One electron on the bare nuclei of C₄H₈O₂ (SMILES OC/C=C\CO)

The 14 nuclei of C₄H₈O₂ are fixed by this idealized Z-matrix, in bohr and degrees:
O1
C2 O1 2.7
C3 C2 2.8 O1 109
C4 C3 2.55 C2 128 O1 70
C5 C4 2.85 C3 130 C2 −5
O6 C5 2.7 C4 112 C3 −15
H7 O1 1.85 C2 104 C3 −65
H8 C2 2.05 O1 110 H7 60
H9 C2 2.05 O1 108 H7 175
H10 C3 2.05 C2 114 O1 −110
H11 C4 2.05 C3 117 C2 180
H12 C5 2.05 C4 110 C3 105
H13 C5 2.05 C4 109 C3 −135
H14 O6 1.85 C5 106 C4 175
One nonrelativistic electron in ℝ³ has H = −½Δ − Σ Zᵢ/rᵢ in atomic units. We enclose the deepest levels of this ion, C₄H₈O₂⁴⁷⁺.

Bounds are rounded outwards (lower ones down, upper ones up). Percentages come from the printed numbers.

Near a nucleus Z, the other 13 attract by Φ + U₁ + U₂ + …, where the multipole Uₗ has the angular mean square (Mₗrˡ)²/(2l+1), so M₁ is the field. Its 1s level should be near e = −Z²/2 − Φ. Distances are shown rounded, but all sums use them unrounded.
O1: Φ = 6/2.7 + 6/4.48 + 6/5.88 + 6/6.48 + 8/5.05 + 1/1.85 + 1/3.91 + 1/3.86 + 1/5.80 + 1/7.68 + 1/7.95 + 1/7.69 + 1/6.64 ≈ 8.857, so e ≈ −40.857. The fields, 0.82 from C2, 0.31 from O6, 0.30 from C3, 0.29 from H7 and 9 more, combine to M₁ = 1.66; M₂ = 0.327 and M₃ = 0.166.
C2: Φ = 8/2.7 + 6/2.8 + 6/4.81 + 6/6.11 + 8/5.49 + 1/3.62 + 2×1/2.05 + 1/4.09 + 1/6.58 + 1/7.14 + 1/7.75 + 1/7.20 ≈ 10.849, so e ≈ −28.849. The fields, 1.1 from O1, 0.77 from C3, 0.27 from O6, 0.26 from C4 and 9 more, combine to M₁ = 1.41; M₂ = 0.268 and M₃ = 0.276.
C3: Φ = 8/4.48 + 6/2.8 + 6/2.55 + 6/4.90 + 8/5.56 + 1/4.76 + 1/4.08 + 1/4.01 + 1/2.05 + 1/3.93 + 1/6.03 + 1/6.29 + 1/7.35 ≈ 10.855, so e ≈ −28.855. The fields, 0.92 from C4, 0.77 from C2, 0.40 from O1, 0.26 from O6 and 9 more, combine to M₁ = 1.32; M₂ = 0.515 and M₃ = 0.242.
C4: Φ = 8/5.88 + 6/4.81 + 6/2.55 + 6/2.85 + 8/4.60 + 1/5.33 + 1/5.47 + 1/6.42 + 1/3.95 + 1/2.05 + 1/4.04 + 1/4.02 + 1/6.15 ≈ 10.730, so e ≈ −28.730. The fields, 0.92 from C3, 0.74 from C5, 0.38 from O6, 0.26 from C2 and 9 more, combine to M₁ = 1.31; M₂ = 0.520 and M₃ = 0.234.
C5: Φ = 8/6.48 + 6/6.11 + 6/4.90 + 6/2.85 + 8/2.7 + 1/5.16 + 1/6.12 + 1/8.08 + 1/6.67 + 1/4.11 + 2×1/2.05 + 1/3.67 ≈ 10.633, so e ≈ −28.633. The fields, 1.1 from O6, 0.74 from C4, 0.25 from C3, 0.24 from H12 and 9 more, combine to M₁ = 1.42; M₂ = 0.319 and M₃ = 0.276.
O6: Φ = 8/5.05 + 6/5.49 + 6/5.56 + 6/4.60 + 6/2.7 + 1/3.36 + 1/5.25 + 1/7.52 + 1/7.57 + 1/6.36 + 1/3.86 + 1/3.87 + 1/1.85 ≈ 9.252, so e ≈ −41.252. The fields, 0.82 from C5, 0.31 from O1, 0.29 from H14, 0.28 from C4 and 9 more, combine to M₁ = 1.25; M₂ = 0.365 and M₃ = 0.169.

Cutting space into disjoint balls and their exterior, with Neumann conditions, lowers every level. For a nucleus alone in a ball of radius d, the slopes of hydrogen's regular s and p solutions at Zd give floors, in units of Z²: O (d = 0.9) has its first two levels above −0.501×64 and −0.167×64; C (d = 0.9) has its first two levels above −0.504×36 and −0.183×36; H (d = 0.5) has no level under −3.056. In O6's ball the others attract by at most Σ Z/(distance − 0.9) ≈ 8/4.15 + 6/4.59 + 6/4.66 + 6/3.70 + 6/1.8 + 1/2.46 + 1/4.35 + 1/6.62 + 1/6.67 + 1/5.46 + 1/2.96 + 1/2.97 + 1/0.95, which rounds up to 12.4. The exterior's potential is harmonic, so it is lowest on some ball's surface. For each ball, here are that attraction, the floors under its first two levels, and the floor under the potential on its surface.
ball | others | first | second | surface
O1 | 11.8 | −43.9 | −22.5 | −20.7
C2 | 15.1 | −33.3 | −21.7 | −21.8
C3 | 14.9 | −33.1 | −21.5 | −21.6
C4 | 14.7 | −32.9 | −21.3 | −21.4
C5 | 14.8 | −33.0 | −21.4 | −21.5
O6 | 12.4 | −44.5 | −23.1 | −21.3
H7 (the worst H) | 16.0 | −19.1 | – | −18.0
So at most 6 levels lie under ρ = −23.1, set by O6's second level, and the ground energy is at least −44.5, against −1152 for the united atom.

With that count, Temple's lower bound lies about σ²/(−23.1 − e) under the energy of a trial function with variance σ². A plain 1s has σ² ≈ M₁²/Z² + 9M₂²/2Z⁴ + 45M₃²/Z⁶. The factor 1 + Σ Uₗ(1/(lZ²) + r/((l+1)Z)), over l ≤ L, cancels those multipoles and gains about 9M₁²/4Z⁴ + 15M₂²/2Z⁶ + 525M₃²/8Z⁸.
O1: σ² ≈ 1.66²/64 + 0.327²/910 + 0.166²/5825 ≈ 0.043, and with every remainder bounded it is at most 0.044, costing 0.044/17.8 = 0.0025. Polarizing gains 0.0015 + 3.1×10⁻⁶ + 1.1×10⁻⁷, and leaves σ² ≤ 0.00018, 2.4×10⁻⁵, 1.8×10⁻⁵ for L = 1, 2, 3.
C2: σ² ≈ 1.41²/36 + 0.268²/288 + 0.276²/1037 ≈ 0.056, and with every remainder bounded it is at most 0.056, costing 0.056/5.75 = 0.0097. Polarizing gains 0.0035 + 1.2×10⁻⁵ + 3.0×10⁻⁶, and leaves σ² ≤ 0.00051, 0.00021, 0.00012 for L = 1, 2, 3.
C3: σ² ≈ 1.32²/36 + 0.515²/288 + 0.242²/1037 ≈ 0.049, and with every remainder bounded it is at most 0.050, costing 0.050/5.76 = 0.0087. Polarizing gains 0.0030 + 4.3×10⁻⁵ + 2.3×10⁻⁶, and leaves σ² ≤ 0.0012, 0.00017, 8.6×10⁻⁵ for L = 1, 2, 3.
C4: σ² ≈ 1.31²/36 + 0.520²/288 + 0.234²/1037 ≈ 0.049, and with every remainder bounded it is at most 0.050, costing 0.050/5.63 = 0.0089. Polarizing gains 0.0030 + 4.3×10⁻⁵ + 2.1×10⁻⁶, and leaves σ² ≤ 0.0012, 0.00016, 8.5×10⁻⁵ for L = 1, 2, 3.
C5: σ² ≈ 1.42²/36 + 0.319²/288 + 0.276²/1037 ≈ 0.056, and with every remainder bounded it is at most 0.057, costing 0.057/5.53 = 0.010. Polarizing gains 0.0035 + 1.6×10⁻⁵ + 3.0×10⁻⁶, and leaves σ² ≤ 0.00065, 0.00022, 0.00013 for L = 1, 2, 3.
O6: σ² ≈ 1.25²/64 + 0.365²/910 + 0.169²/5825 ≈ 0.025, and with every remainder bounded it is at most 0.025, costing 0.025/18.2 = 0.0014. Polarizing gains 0.00086 + 3.8×10⁻⁶ + 1.1×10⁻⁷, and leaves σ² ≤ 0.00019, 1.2×10⁻⁵, 6.3×10⁻⁶ for L = 1, 2, 3.

Lehmann's method treats the 6 functions together: if (H−λ)(H−ρ) is negative on the span of m of them, m levels lie between λ and ρ. Terms between sites are bounded by Cauchy–Schwarz. This and Ritz's upper bounds take 1.0 s of interval arithmetic. The table has each level's enclosure without polarization, its widths before rounding as L grows, and the best enclosure.
level | near | L=0 | widths at L=1, 2, 3 | best | width/Φ
1 | O6 | [−41.2531, −41.2517] | 1×10⁻⁵, 6×10⁻⁷, 3×10⁻⁷ | [−41.2525999, −41.2525995] | 4×10⁻⁶%
2 | O1 | [−40.8598, −40.8573] | 1×10⁻⁵, 1×10⁻⁶, 9×10⁻⁷ | [−40.8588382, −40.8588372] | 1×10⁻⁵%
3 | C3 | [−28.8638, −28.8550] | 0.0003, 0.0001, 9×10⁻⁵ | [−28.85823, −28.85812] | 0.001%
4 | C2 | [−28.8591, −28.8493] | 0.0001, 0.0001, 9×10⁻⁵ | [−28.85286, −28.85277] | 0.0008%
5 | C4 | [−28.7393, −28.7304] | 0.0002, 4×10⁻⁵, 3×10⁻⁵ | [−28.73355, −28.73351] | 0.0004%
6 | C5 | [−28.644, −28.633] | 0.0001, 4×10⁻⁵, 2×10⁻⁵ | [−28.63697, −28.63694] | 0.0003%

The O levels spread over at least 0.393, from O6 up to O1. The C levels spread over at least 0.221, from C3 up to C5. To more digits C5's e is in [−28.6334233, −28.6334232], so level 6 lies between 0.00351 and 0.00355 below it. The balls' −44.5 was 7.9% too low.